Barta bounds for the 5gφ level of SiH¹⁴⁺ at R = 0.6

An electron in ℝ³ has H = −½Δ − 14/r_A − 1/r_B in atomic units, with A and B fixed 0.6 apart. With ξ = (r_A+r_B)/0.6 and η = (r_B−r_A)/0.6, 5gφ is ρ³e^(3iφ)f(ξ)g(η), in cylindrical ρ and φ, where f has no node and g has one node. We enclose its energy E without any integral.

Bounds are rounded outwards (lower ones down, upper ones up). Gaps come from the printed bounds.

For E = −(50/9)p², 2r_Ar_B(H−E) acts on fg as the sum of
X = −(ξ²−1)∂² − 8ξ∂ + p²(ξ²−1) − 9ξ and Y = −(1−η²)∂² + 8η∂ + p²(1−η²) − 7.8η.
X's lowest eigenvalue α and Y's second β grow with p and cancel at 5gφ, so α + β ≥ 0 at some p proves E ≥ −(50/9)p². Barta's inequality, applied between the nodes, keeps them within the ranges of Xf/f and Yg/g for trial functions with the right numbers of nodes. These ratios have poles unless Xf and Yg vanish at the nodes.

From below, take p = 0.9, t = (ξ−1)/(ξ+1) in [0,1), and f = (ξ+1)^(1) e^(−0.9ξ)h(t). Then Xf/f has the term (1.8×5 − 9)ξ = 0, and the rest is −5.8 − 4t − [t(1−t)²h″ + (4 − 3.6t − 4t²)h′]/h. Put h = exp(∫v dt) with v = 0.44. That makes the rest
−7.56 − 2.6096t + 2.1472t² − 0.1936t³,
whose turning and end values are −7.5600 at t = 0, −8.4028 at 0.67 and −8.2160 at 1. So α ≥ −8.403.
Put g = (η−0.19)exp(∫v dη) with v = ℓ + (η−0.19)(0.02), where ℓ ≈ 0.7885 has the least degree that makes Yg vanish at 0.19. Then Yg/g = 0.81 − 7.8η − 0.81η² − (1−η²)(0.6357 + 0.0314η + 0.0004η²) + 8η(0.7847 + 0.02η) − (−8.2596 − 1.5769η − 0.04η²), the last bracket coming from differentiating the factor (η−0.19). That is
8.4339 + 0.0228η + 0.0253η² + 0.0314η³ + 0.0004η⁴,
which runs from 8.4054 at η = −1 to 8.5139 at 1. So β ≥ 8.405, α + β ≥ 0.002, and E ≥ −(50/9)(0.9)² ≥ −4.500. Here and below, coefficients are shown rounded, but each step and value uses the exact ones.

From above, take p = 0.885, and f = (ξ+1)^(1.08) e^(−0.885ξ)h(t). Then Xf/f has the term (1.77×5.08 − 9)ξ ≤ −0.0084, and the rest is −6.232 − 4.406t − [t(1−t)²h″ + (4 − 3.38t − 4.16t²)h′]/h. Put h = exp(∫v dt) with v = 0.6. That makes the rest
−8.632 − 2.738t + 3.216t² − 0.36t³,
whose turning and end values are −8.632 at t = 0, −9.246 at 0.46 and −8.514 at 1. Adding the ξ term's −0.0084, α ≤ −8.52.
Put g = (η−0.19)exp(∫v dη) with v ≈ 0.788, which makes Yg vanish at 0.19. Then Yg/g = 0.783 − 7.8η − 0.783η² − (1−η²)(0.622) + 8η(0.788) − (−8.300 − 1.577η)
= 8.461 + 0.085η − 0.162η²,
whose turning and end values are 8.215 at η = −1, 8.472 at 0.26 and 8.384 at 1. So β ≤ 8.48, α + β ≤ −0.04, and E ≤ −(50/9)(0.885)² ≤ −4.35.

At p = 0.9, α's floor −8.403 becomes −9.80 without the coefficient 0.44. At p = 0.9, β's floor 8.405 becomes 6.20 with the node 0.19 at 0.14, 6.30 with the node 0.19 at 0.24 and 8.21 without the coefficient 0.02. Without (ξ+1)^(1), Xf/f would fall like −1.8ξ and give no bound.

Tuning p, the nodes and the polynomials in the two exponents, of the listed degrees in t and η, gives these bounds on E. It starts from a fit to the finite-difference results below. The slack is how far the floors lie under α and β at the true p.
degrees | lower | upper | gap/(−E) | slack under α, β | time
0, 1 | −4.78 | −3.74 | 23% | 1, 0.1 | 20 ms
0, 2 | −4.75 | −3.74 | 22% | 1, 0.007 | 40 ms
1, 3 | −4.50 | −4.38 | 2.7% | 0.02, 0.0005 | 50 ms
1, 4 | −4.50 | −4.38 | 2.7% | 0.02, 8×10⁻⁶ | 60 ms
2, 5 | −4.4896 | −4.4878 | 0.040% | 0.003, <10⁻⁶ | 70 ms
3, 7 | −4.48910 | −4.48889 | 0.0047% | 7×10⁻⁵, <10⁻⁶ | 90 ms
4, 9 | −4.4890833 | −4.4890756 | 0.00017% | 1×10⁻⁵, <10⁻⁶ | 0.1 s

Finite differences, uncertified, give E ≈ −4.48908 and α = −β ≈ −8.442, with g vanishing at η ≈ 0.189.